A moment bootstrap for the t–J model on the triangular lattice at n = 3/4

Spin-½ electrons move on an infinite two-dimensional lattice, and the operators c are projected so that no site is doubly occupied. The bond vectors, in the lattice basis, are (1,0), (0,1), (1,1). Each site has six bonds.

  H = Σ_bonds [−t T_ij + J(S_i·S_j − (1/4) n_i n_j)],

with T_ij = Σ_σ (c†_iσ c_jσ + h.c.), n_i = n_i↑ + n_i↓ and S_i the spin at i. Here t = −1 and J = 0.5. There are n = 3/4 electrons per site, and e is the ground-state energy per site. Which families of operators raise the lower bound on e most?

Bounds on e are rounded outwards (lower ones down, upper ones up), and a tiny safety margin can shift even round values. Gaps and percentages come from the rounded bounds.

For any operators O_a, the matrix ⟨O_a† O_b⟩ is positive semidefinite. The expectation values (moments) of a ground state averaged over the symmetries of H obey this. So the least energy of all symmetric moments that do, and that have the given density, is a lower bound, which a sum of squares certifies. Sites are named by position, so 10 is the site at (1,0). The equation of motion
  [c↑(11), H] = [c↑(00) + c↑(01) + c↑(10) + c↑(12) + c↑(21) + c↑(22)] − 0.125 [n(00) + n(01) + n(10) + n(12) + n(21) + n(22)] c↑(11) + 0.25([S(00) + S(01) + S(10) + S(12) + S(21) + S(22)]·σ c(11))↑ − 0.5 n(11) [c↑(00) + c↑(01) + c↑(10) + c↑(12) + c↑(21) + c↑(22)] + (S(11)·σ [c(00) + c(01) + c(10) + c(12) + c(21) + c(22)])↑
suggests which O to try, with σ the Pauli matrices.

Positive density matrices on single bonds, kept throughout, give e ≥ −2.2501. At that optimum the amplitudes g = ⟨c†_i↑ c_j↑⟩ around a site have Σg² = 6 × 0.125² ≈ 0.094, within Pauli's limit ⟨n↑⟩(1 − ⟨n↑⟩) = 0.375 × 0.625 ≈ 0.234. Operators are taken from windows: those of radius 0 to 2, counted in bonds, around the sites 00 01 02 11 12 hold 5, 16 and 33 sites. Taking as O every c_i and c†_i in the largest window gives −2.1264. That optimum has Σg² = 6 × 0.111² ≈ 0.074. The site is empty, spin up or spin down with probabilities 0.250, 0.375 and 0.375, and Cauchy–Schwarz limits Σg² to 0.250 × 0.375 ≈ 0.094. With windows of radius 0, 1 and 2 this bound is −2.2501, −2.1678 and −2.1264.

Upper bounds come from trial states. Uncorrelated sites, filled at random, have energy −27/128. A Fermi sea with one fixed spin direction on each site (a net spin of 0.38 per site) gives e ≤ −0.9151. Separate strips holding 5/6 of the bonds, in matrix-product states of bond dimension 120, give e ≤ −0.9959. A gap is the distance from a lower bound to −0.9959, relative to the energy −27/128 + 0.9959 ≈ 0.7850 gained over the uncorrelated sites.

Each round now tries every remaining family and keeps the best. One-site operators fill the window of radius 2, and the others that of radius 1, which has 34 bonds. Here a pair i, j is a bond; a triple i, j, k is any three connected sites; l is two bonds from i; ñ_i = n_i − 2/3. Adjoints and all spin components are included. The 5-site ρ is the density matrix of the sites 00 01 02 11 12. Trials above a size limit were skipped. Each entry is the rise of the rounded lower bound, in percent of the distance 1.1305 from −2.1264 to the upper bound, and 0 stands for anything under 0.05.
family | new moments at first | round 1 | round 2 | round 3 | round 4
{n_i, S_i, c†_i c_j} | 173 | 55.2 | 0.2 | 0 | 0
c_i c_j | 54 | 0.5 | 0.4 | 0 | 0
ñ_i c_j | 126 | 16.4 | 1.9 | kept | kept
S_i c_j | 205 | 78.2 | kept | kept | kept
S_i S_j | 76 | 18.2 | 0 | 0 | 0
ñ_i ñ_j | 29 | 0 | 0 | 0 | 0
c_i c_j c_k | 941 | 0 | 0.1 | 0.2 | not tried
c†_i c_l | 205 | 0 | 0 | 0 | 0
c_i c_l | 119 | 0 | 0 | 0 | 0
S_i c_l | 420 | 6.9 | 0.8 | 1.0 | kept
5-site ρ | 263 | 66.4 | 1.4 | 0.6 | 0.2
Most of what 5-site ρ offered in round 1 is also supplied by S_i c_j. Most of what {n_i, S_i, c†_i c_j} offered in round 1 is also supplied by S_i c_j.

In the ladder each row adds to those above it. The last columns are some uncertified means at one optimum. Sums and limits use their unrounded values.
added | moments | largest matrix | seconds for this solve alone | lower bound | gap | T_ij | S_i·S_j | n_i n_j | Σg² | its Cauchy–Schwarz limit
bonds only | 4 | 2 | <0.1 | −2.2501 | 160% | −0.500 | −0.375 | 0.500 | 0.094 | 0.094
c_i | 18 | 33 | <0.1 | −2.1264 | 144% | −0.445 | −0.396 | 0.527 | 0.074 | 0.094
S_i c_j | 223 | 101 | 0.7 | −1.2427 | 31% | −0.282 | −0.127 | 0.551 | 0.030 | 0.094
ñ_i c_j | 472 | 169 | 3 | −1.2214 | 29% | −0.273 | −0.134 | 0.534 | 0.028 | 0.094
S_i c_l | 1380 | 255 | 23 | −1.2098 | 27% | −0.284 | −0.105 | 0.534 | 0.030 | 0.094
5-site ρ | 1558 | 255 | 29 | −1.2081 | 27% | −0.285 | −0.102 | 0.536 | 0.030 | 0.094
A spin with six neighbours has Σ_j S_i·S_j ≥ −2. In the row 'c_i', a site holds a spin with probability 0.750, which allows −1.500, yet the sum is −2.374. The later rows respect this to 0.01.

From the bound −1.2081 after round 4, leaving out c_i costs 0.1292; S_i c_j costs 0.1254; ñ_i c_j costs 0.0120; S_i c_l costs 0.0069; 5-site ρ costs 0.0017.

The gap 0.2122 of the best bound splits among the terms of H by the difference of their uncertified means:
term | coefficient per site | mean in the bound | in the best trial state | part of the gap
T_ij | 3 | −0.28499 | −0.23714 | 0.1436
S_i·S_j | 1.5 | −0.10150 | −0.05499 | 0.0698
n_i n_j | −0.375 | 0.53560 | 0.53867 | −0.0012

Result: −1.2081 ≤ e ≤ −0.9959, a gap of 27%. The best mean-field energy found, −0.9151, is too high by 0.0808 to 0.2930.